Lowest level of a quantum-well structure with 100 meV barriers

In this cross-section the outer rectangles reach to infinity. The inner columns are 4, 4 and 4 nm wide, and the inner rows, from the top, 8 and 5 nm high.

  1   [2]   3    4    5
 [6]  [7]  [8]  [9]  10
 11   12  [13] [14]  15
 16   17   18  [19]  20

Brackets mark the well material, with V = 0 and effective mass m = 0.35. Elsewhere V = 100 meV and m = 0.4. Bound the lowest level E of −∇·c∇ + V in the plane, where c = (38.1/m) meV·nm², and its binding energy below the continuum of the quantum wells. Then bound the probabilities of some well-occupied rectangles.

Bounds, including those on the binding energy and probabilities, are rounded outwards (lower ones down, upper ones up). Gaps, binding energies and the probabilities' ranges come from the printed bounds.

In meV and nm, c = 108.9 in the well and 95.25 outside. Motion along any one column or row costs at least that line's one-dimensional lowest level ε.

line | well widths | ε ≥
column 1, 6, 11, 16 | 8 nm | 10.2
column 2, 7, 12, 17 | unbounded | 0
column 3, 8, 13, 18 | 13 nm | 4.6
column 4, 9, 14, 19 | unbounded | 0
column 5, 10, 15, 20 | no well | 100
row 1, 2, 3, 4, 5 | 4 nm | 26.9
row 6, 7, 8, 9, 10 | unbounded | 0
row 11, 12, 13, 14, 15 | 8 nm | 10.2
row 16, 17, 18, 19, 20 | 4 nm | 26.9

The outermost lines put the continuum's edge between 10.2071 and 10.2072. With ε as the potential along the other axis, and the smaller c throughout, the adiabatic bound is E ≥ 5.3 by columns and 5.3 by rows. Hard walls around an 8 nm strip give E ≤ 108.9×π²/64 ≤ 16.8, too high to show binding.

Hersch's method gives each shared border its own number p, and adds p∫ψ² over that border to the energy on one side and −p∫ψ² on the other, which changes nothing in total. Each rectangle then separates into intervals with these Robin coefficients at their ends (c∂ψ/∂n + pψ = 0), and E is at least the lowest rectangle's level. The table gives each interval's two coefficients and its ground state, with rounded constants and coordinates measured within the rectangle, and adds up the exact levels, each rounded down.

rectangle | x ends: ground state | y ends: ground state | level ≥
1 | (open, −46.3): exp(0.486x) | (−80.6, open): exp(−0.846y) | 100 − 22.6 − 68.3 = 9.1
2 | (46.3, 57.8): cos(0.422x − 0.79) | (−33.4, open): exp(−0.307y) | 19.3 − 10.3 = 9.0
3 | (−57.8, −8.1): cosh(0.618(4−x) − 0.14) | (−72, open): exp(−0.756y) | 100 − 36.5 − 54.5 = 9.0
4 | (8.1, 69.5): sin(0.343(4−x) + 0.44) | (−98.6, open): exp(−1.04y) | 100 + 11.2 − 102.1 = 9.1
5 | (−69.5, open): exp(−0.730x) | (−61.8, open): exp(−0.649y) | 100 − 50.8 − 40.1 = 9.1
6 | (open, −9.2): exp(0.0845x) | (93, 80.6): sin(0.302y + 0.34) | −0.8 + 9.9 = 9.1
7 | (9.2, −0.7): cos(0.131x − 0.57) | (72.2, 33.4): sin(0.259y + 0.37) | 1.8 + 7.2 = 9.0
8 | (0.7, 13.7): cos(0.169x − 0.038) | (19.6, 72): sin(0.235(8−y) + 0.34) | 3.1 + 6.0 = 9.1
9 | (−13.7, 94.9): sin(0.194(4−x) + 0.22) | (9.7, 98.6): sin(0.216(8−y) + 0.23) | 4.1 + 5.0 = 9.1
10 | (−94.9, open): exp(−0.996x) | (6, 61.8): sin(0.198(8−y) + 0.30) | 100 − 94.6 + 3.7 = 9.1
11 | (open, −1.8): exp(0.0189x) | (92.7, −93): cosh(0.976y + 3.2) | 100 − 0.1 − 90.9 = 9.0
12 | (1.8, −57.8): cosh(0.615x + 0.031) | (46.3, −72.2): cosh(0.758y + 0.76) | 100 − 36.1 − 54.8 = 9.1
13 | (57.8, 6.3): sin(0.308x + 0.53) | (81.9, −19.6): sinh(0.104y + 0.14) | 10.3 − 1.2 = 9.1
14 | (−6.3, 93.8): sin(0.264(4−x) + 0.30) | (37.7, −9.7): sin(0.120y + 0.33) | 7.6 + 1.5 = 9.1
15 | (−93.8, open): exp(−0.985x) | (23.3, −6): sin(0.126y + 0.48) | 100 − 92.4 + 1.5 = 9.1
16 | (open, −7.3): exp(0.0766x) | (open, −92.7): exp(0.973y) | 100 − 0.6 − 90.3 = 9.1
17 | (7.3, −80.5): cosh(0.847x + 0.091) | (open, −46.3): exp(0.486y) | 100 − 68.3 − 22.6 = 9.1
18 | (80.5, −44.7): sinh(0.463x + 0.61) | (open, −81.9): exp(0.860y) | 100 − 20.4 − 70.5 = 9.1
19 | (44.7, 90): sin(0.452(4−x) + 0.50) | (open, −37.7): exp(0.346y) | 22.2 − 13.1 = 9.1
20 | (−90, open): exp(−0.945x) | (open, −23.3): exp(0.245y) | 100 − 85.1 − 5.7 = 9.2

Hence E ≥ 9.0, set by rectangles 2, 3, 7 and 11. Subdividing tightens this. Each row below uses the optimal p on its grid for the lower bound, and Rayleigh–Ritz with piecewise biquadratic functions for the upper one. Those end in exponential tails.

parts per inner side | per open side | numbers p | lower | upper | gap/binding | time
1 | 1 | 31 | 9.15 | 10.16 | 159% | 8 ms
2 | 2 | 142 | 9.440 | 9.625 | 29% | 30 ms
4 | 4 | 604 | 9.530 | 9.578 | 7.6% | 80 ms
8 | 8 | 2488 | 9.560 | 9.573 | 2.0% | 0.4 s
16 | 17 | 10676 | 9.5691 | 9.5722 | 0.49% | 2.5 s

It binds by 0.6349 to 0.6381 meV (the table divides by the first), where the adiabatic bound allows 5.0 and the certificate 1.3.

Add a potential ±v where the ground state has probability P. As a trial state it gives E(±v) ≤ E ± vP, so with E ≤ 9.5722, Hersch's lower bounds on E(+v) and E(−v) confine P.

place | v | E(+v) ≥ | E(−v) ≥ | proved range of P | best trial state
6 | 0.2 | 9.6222 | 9.4927 | 25.0% to 39.8% | 32.5%
7 | 0.5 | 9.6768 | 9.4386 | 20.9% to 26.8% | 23.8%
8 | 0.5 | 9.6741 | 9.4385 | 20.3% to 26.8% | 23.5%
9 | 1 | 9.6432 | 9.4669 | 7.1% to 10.6% | 8.8%
the barrier | 5 | 9.6609 | 9.4542 | 1.7% to 2.4% | 2.1%